A moment bootstrap for the Hubbard model with correlated hopping on a chain with triangles, four-rings and five sites per cell at n = 2/5

Spin-½ electrons move on an infinite one-dimensional lattice with sites A, B, C, D and E in each cell. Each cell's bonds, with the far end's cell offset in brackets, are of four types:
  α: A–C, A–D, B–C, B–D
  β: A–E, B–E
  γ: C–D
  δ: E–E(1)
Coordination numbers are 3 for A, B, C and D, and 4 for E.

  H = Σ_bonds [−t T_ij + κ(X_ij + X_ji)] + Σ_sites U d_i,

with T_ij = Σ_σ (c†_iσ c_jσ + h.c.), n_i = n_i↑ + n_i↓, d_i = n_i↑ n_i↓ and X_ij = Σ_σ (c†_iσ c_jσ + h.c.) n_i,−σ. Here t = 1, κ = 0.4 and U = 2. There are n = 2/5 electrons per site, or 2 per cell, and e is the ground-state energy per site. Which families of operators raise the lower bound on e most?

Bounds on e are rounded outwards (lower ones down, upper ones up). Gaps and percentages come from the rounded bounds.

For any operators O_a, the matrix ⟨O_a† O_b⟩ is positive semidefinite. The expectation values (moments) of a ground state averaged over the symmetries of H obey this. So the least energy of all symmetric moments that do, and that have the given density, is a lower bound, which a sum of squares certifies. Sites are named by position, so B1 is site B of cell 1. The equations of motion
  [c↑(A0), H] = 2 n↓(A0) c↑(A0) − [c↑(C0) + c↑(D0) + c↑(E0)] + 0.4 n↓(C0) c↑(C0) + 0.4 n↓(D0) c↑(D0) + 0.4 n↓(E0) c↑(E0) + 0.4 [c†↓(C0) + c†↓(D0) + c†↓(E0)] c↓(A0) c↑(A0) + 0.2 n(A0) [c↑(C0) + c↑(D0) + c↑(E0)] − 0.4(S(A0)·σ [c(C0) + c(D0) + c(E0)])↑,
  [c↑(C0), H] = −[c↑(A0) + c↑(B0) + c↑(D0)] + 0.4 n↓(A0) c↑(A0) + 0.4 n↓(B0) c↑(B0) + 2 n↓(C0) c↑(C0) + 0.4 n↓(D0) c↑(D0) + 0.4 [c†↓(A0) + c†↓(B0) + c†↓(D0)] c↓(C0) c↑(C0) + 0.2 n(C0) [c↑(A0) + c↑(B0) + c↑(D0)] − 0.4(S(C0)·σ [c(A0) + c(B0) + c(D0)])↑,
  [c↑(E1), H] = −[c↑(E0) + c↑(A1) + c↑(B1) + c↑(E2)] + 0.4 n↓(E0) c↑(E0) + 0.4 n↓(A1) c↑(A1) + 0.4 n↓(B1) c↑(B1) + 2 n↓(E1) c↑(E1) + 0.4 n↓(E2) c↑(E2) + 0.4 [c†↓(E0) + c†↓(A1) + c†↓(B1) + c†↓(E2)] c↓(E1) c↑(E1) + 0.2 n(E1) [c↑(E0) + c↑(A1) + c↑(B1) + c↑(E2)] − 0.4(S(E1)·σ [c(E0) + c(A1) + c(B1) + c(E2)])↑
suggest which O to try, with S_i the spin at i and σ the Pauli matrices.

Positive density matrices on single bonds, kept throughout, give e ≥ −1.29681. At that optimum the amplitudes g = ⟨c†_i↑ c_j↑⟩ around site E have Σg² = 2 × 0.220² + 2 × 0.250² ≈ 0.222, above Pauli's limit ⟨n↑⟩(1 − ⟨n↑⟩) = 0.250 × 0.750 ≈ 0.188. Operators are taken from windows: those of radius 0 to 2, counted in bonds, around the sites A0 B0 C0 D0 E0 A1 B1 E1 hold 8, 12 and 18 sites. Taking as O every c_i and c†_i in the largest window gives −1.18534. That optimum has Σg² = 2 × 0.1689² + 2 × 0.1006² ≈ 0.077. The site is empty, spin up, spin down or doubly occupied with probabilities 0.6444, 0.1737, 0.1737 and 0.0082, for which Cauchy–Schwarz allows 0.1737(√0.6444 + √0.0082)² ≈ 0.139. Adding b_iσ = (2n_i,−σ − 1)c_iσ gives −1.07152. With windows of radius 0, 1 and 2 this bound is −1.10422, −1.07886 and −1.07152.

Upper bounds come from trial states. Uncorrelated sites, filled at random so as to minimize just the on-site terms, have energy 0. A Hartree–Fock state with no appreciable local spins and about equal densities on equivalent sites gives e ≤ −0.90308. Matrix-product states of bond dimension 16, 40 and 100 give e ≤ −0.97555, −0.97680 and −0.97682. A gap is the distance from a lower bound to −0.97682, relative to the energy 0.97682 gained over the uncorrelated sites.

Each round now tries every remaining family and keeps the best. One-site operators fill the window of radius 1, and the others that of radius 0, which has 10 bonds. Here a pair i, j is a bond; a triple i, j, k is any three connected sites; l is two bonds from i; ñ_i = n_i − 1. Adjoints and all spin components are included. The 4-site ρ is the density matrix of the sites A0 C0 D0 E0 and A0 B0 E0 E1. Each entry is the rise of the rounded lower bound, in percent of the distance 0.09470 from −1.07152 to the upper bound, and 0 stands for anything under 0.05.
family | new moments at first | round 1 | round 2
{n_i, n_i², S_i, c†_i c_j} | 179 | 51.7 | 0.4
{c_i c_i, c_i c_j} | 67 | 48.2 | 0
ñ_i c_j | 174 | 66.2 | 3.2
S_i c_j | 202 | 86.3 | kept
c†_i c_j c_j | 175 | 4.6 | 3.0
S_i b_j | 202 | 71.7 | 3.8
c†_i c_j c_k | 1037 | 81.7 | 7.8
ñ_i c_l | 149 | 17.5 | 1.2
S_i c_l | 170 | 19.1 | 5.3
S_i S_l | 30 | 0 | 0
4-site ρ | 977 | 53.6 | 4.0
Most of what c†_i c_j c_k offered in round 1 is also supplied by S_i c_j. Most of what S_i b_j offered in round 1 is also supplied by S_i c_j.

In the ladder each row adds to those above it. The last columns are some uncertified means at one optimum. Sums and limits use their unrounded values.
added | moments | largest matrix | seconds for this solve alone | lower bound | gap | T_ij on α | T_ij on β | T_ij on δ | S_i·S_j on β | S_i·S_j on δ | Σg² | its Cauchy–Schwarz limit
bonds only | 42 | 4 | <0.1 | −1.29681 | 33% | 0.750 | 0.881 | 1.000 | 0.000 | 0.000 | 0.222 | 0.125
c_i | 65 | 18 | <0.1 | −1.18534 | 21% | 0.813 | 0.675 | 0.402 | −0.010 | −0.057 | 0.077 | 0.139
b_i | 121 | 36 | <0.1 | −1.07152 | 9.7% | 0.729 | 0.510 | 0.644 | −0.120 | −0.093 | 0.084 | 0.138
S_i c_j | 323 | 56 | 0.2 | −0.98984 | 1.3% | 0.741 | 0.645 | 0.452 | −0.047 | −0.019 | 0.078 | 0.142
c†_i c_j c_k | 1573 | 140 | 14 | −0.98248 | 0.58% | 0.749 | 0.649 | 0.415 | −0.043 | −0.012 | 0.074 | 0.141

From the bound −0.98248 after round 2, leaving out c_i costs 0.09657; b_i costs 0.05022; S_i c_j costs 0.01164; c†_i c_j c_k costs 0.00736.

The gap 0.00566 of the best bound splits among the terms of H by the difference of their uncertified means:
term | coefficient per site | mean in the bound | in the best trial state | part of the gap
d_i on A and B | 0.8 | 0.01021 | 0.01112 | 0.00073
d_i on C and D | 0.8 | 0.01248 | 0.01335 | 0.00070
d_i on E | 0.4 | 0.00626 | 0.00755 | 0.00052
T_ij on α bonds | −0.8 | 0.74885 | 0.75984 | −0.00879
X_ij on α bonds with i on A and B | 0.32 | 0.08430 | 0.09003 | 0.00183
X_ij on α bonds with i on C and D | 0.32 | 0.09342 | 0.09869 | 0.00169
T_ij on β bonds | −0.4 | 0.64947 | 0.65830 | −0.00353
X_ij on β bonds with i on A and B | 0.16 | 0.06823 | 0.07192 | 0.00059
X_ij on β bonds with i on E | 0.16 | 0.05537 | 0.05830 | 0.00047
T_ij on γ bonds | −0.2 | 0.77823 | 0.78312 | −0.00098
X_ij on γ bonds | 0.16 | 0.09416 | 0.09869 | 0.00072
T_ij on δ bonds | −0.2 | 0.41541 | 0.36700 | 0.00968
X_ij on δ bonds | 0.16 | 0.01721 | 0.02985 | 0.00202
These approximate parts add up to 0.00565.

Result: −0.98248 ≤ e ≤ −0.97682, a gap of 0.58%. The best mean-field energy found, −0.90308, is too high by 0.07374 to 0.07940.